Bounds on ground-state correlations in the attractive Hubbard model on the square lattice at n = 1

Spin-½ electrons move on an infinite two-dimensional lattice. The bond vectors, in the lattice basis, are (1,0), (0,1). Each site has four bonds.

  H = −Σ_bonds t T_ij + Σ_sites (U/2) q_i²,

with T_ij = Σ_σ (c†_iσ c_jσ + h.c.) and q_i = n_i − 1. Here t = 1 and U = −4. There is n = 1 electron per site, and e is the ground-state energy per site. What can be proved about ⟨q(00)²⟩ and ⟨S(00)·S(01)⟩, with S_i the spin at i, and about other local means, in any ground state averaged over the translations and point symmetries of H? Sites are named by position, so 10 is the site at (1,0).

Bounds and proved ranges are rounded outwards (lower ends down, upper ends up). Percentages and ratios come from the printed numbers.

Averaging also over spin rotations and the particle–hole symmetry changes none of the means bounded here. The state's expectation values (moments) have the given density, and obey four more kinds of constraint. Minimizing and maximizing a mean over all symmetric moments that do so is a semidefinite program, whose dual certifies the range.

Positivity: ⟨O†O⟩ ≥ 0 for every O on one bond, and for all linear combinations of the following. Operators are taken from windows: those of radius 0 to 3, counted in bonds, around the site 00 hold 1, 5, 13 and 25 sites. The largest supplies c_i; b_i. That of radius 2 supplies S_i; {n_i, n_i²}; c_i c_i; c†_i c_j; c_i c_j; q_i c_j; S_i c_j; c†_i c_j c_j; S_i S_j; S_i b_j. Here a pair i, j is a bond; b_iσ = (2n_i,−σ − 1)c_iσ. Adjoints and all spin components are included. Positivity is also imposed for all O on the sites 00 01 10 11. These involve 598 moments and give e ≥ −2.980.

Energy: a ground state lies below every trial state. Uncorrelated sites, filled at random so as to minimize just the on-site terms, have energy −2. A BCS state (on-site pair amplitudes up to 0.35) gives e ≤ −2.796. Separate strips holding 7/8 of the bonds, in matrix-product states of bond dimension 120, give e ≤ −2.762. So the moments' energy is held below −2.796.

Stationarity: ⟨[H, O]⟩ = 0 for every number-conserving O. A search among O of low degree gave three independent equations with no new moments, raising the bound to −2.971. An example follows. We write P_ij = c†_i↑ c†_i↓ c_j↓ c_j↑ + h.c., X_ij = Σ_σ (c†_iσ c_jσ + h.c.)(n_i,−σ − ½), Y_ij = Σ_σ (c†_iσ c_jσ + h.c.)(n_i,−σ − n_j,−σ)², S_ij = ½ c†_i σ c_j + h.c. (σ being the Pauli matrices) and R_kij = c†_k↑ c†_k↓ (c_i↓ c_j↑ + c_j↓ c_i↑) + h.c.
O = Σ_σ (n_i,−σ − ½) c†_iσ c_jσ − h.c., with i = 20, j = 10, gives after merging equivalent terms
  −1 + 2⟨q(10)²⟩ − ⟨q(10) q(20)⟩ + 4⟨S(10)·S(20)⟩ + 2⟨P(10,20)⟩ − 2⟨Y(10,20)⟩ + 2⟨X(10,21)⟩ + ⟨X(00,20)⟩ − ⟨q(20) T(10,21)⟩ + 4⟨S(20)·S(10,21)⟩ + 2⟨R(20,10,21)⟩ − 0.5⟨q(20) T(10,30)⟩ + 2⟨S(20)·S(10,30)⟩ + ⟨R(20,10,30)⟩ = 0.
Without stationarity, the moments found at the lowest and highest ⟨q(00)²⟩ make it −0.86 and 1.25.

Stability: the state is a ground state of H − μN for some chemical potential μ, so ⟨O†[H − μN, O]⟩ ≥ 0. This is imposed for linear combinations of one-site operators from the window of radius 2. Particle–hole symmetry allows μ = 0, so they may add or remove particles. For Hermitian O it is the sum rule ⟨[O, [H, O]]⟩ ≥ 0:
  O = q(00) gives 4⟨T(00,01)⟩ ≥ 0.

The table has the proved ranges as constraints are added, and then as some are weakened again.
constraints | ⟨q(00)²⟩ | ⟨S(00)·S(01)⟩ | seconds
single bonds and energy | 0.116 to 0.990 | −0.663 to 0.034 | <0.1
positivity and energy | 0.547 to 0.905 | −0.097 to 0.001 | 10
+ stationarity | 0.582 to 0.836 | −0.082 to −0.005 | 9
+ stability | 0.582 to 0.836 | −0.080 to −0.006 | 9
no energy ceiling | 0.555 to 0.957 | −0.090 to 0.012 | 10
no energy ceiling and no stability | 0.000 to 1.000 | −0.305 to 0.250 | 7
For ⟨q(00)²⟩, stationarity narrows the range by 29%. With no ceiling it is 1.6 times as wide, and there stability cuts 60% of the range. For ⟨S(00)·S(01)⟩, stationarity narrows the range by 21%, and stability then narrows it by 3.9%. With no ceiling it is 1.4 times as wide, and there stability cuts 82% of the range.

With all constraints, the proved ranges are these, beside uncertified values.
mean | bonds apart | proved range | best trial state
⟨q(00)²⟩ | 0 | 0.582 to 0.836 | 0.738
⟨T(00,01)⟩ | 1 | 0.562 to 0.816 | 0.660
⟨S(00)·S(01)⟩ | 1 | −0.080 to −0.006 | −0.041
⟨S(00)·S(11)⟩ | 2 | −0.107 to 0.054 | −0.004
⟨S(00)·S(20)⟩ | 2 | −0.125 to 0.129 | −0.0003
⟨q(00) q(01)⟩ | 1 | −0.699 to 0.283 | −0.054
⟨q(00) q(20)⟩ | 2 | −0.633 to 0.703 | 0.0004
⟨q(00) q(11)⟩ | 2 | −0.567 to 0.680 | 0.005
⟨P(00,01)⟩ | 1 | −0.174 to 0.474 | 0.293

The sign of the spin correlation is antiferromagnetic for ⟨S(00)·S(01)⟩, and left open for ⟨S(00)·S(11)⟩ and ⟨S(00)·S(20)⟩. The energy itself is known to 22% of the 0.796 gained over the uncorrelated sites: −2.971 ≤ e ≤ −2.796.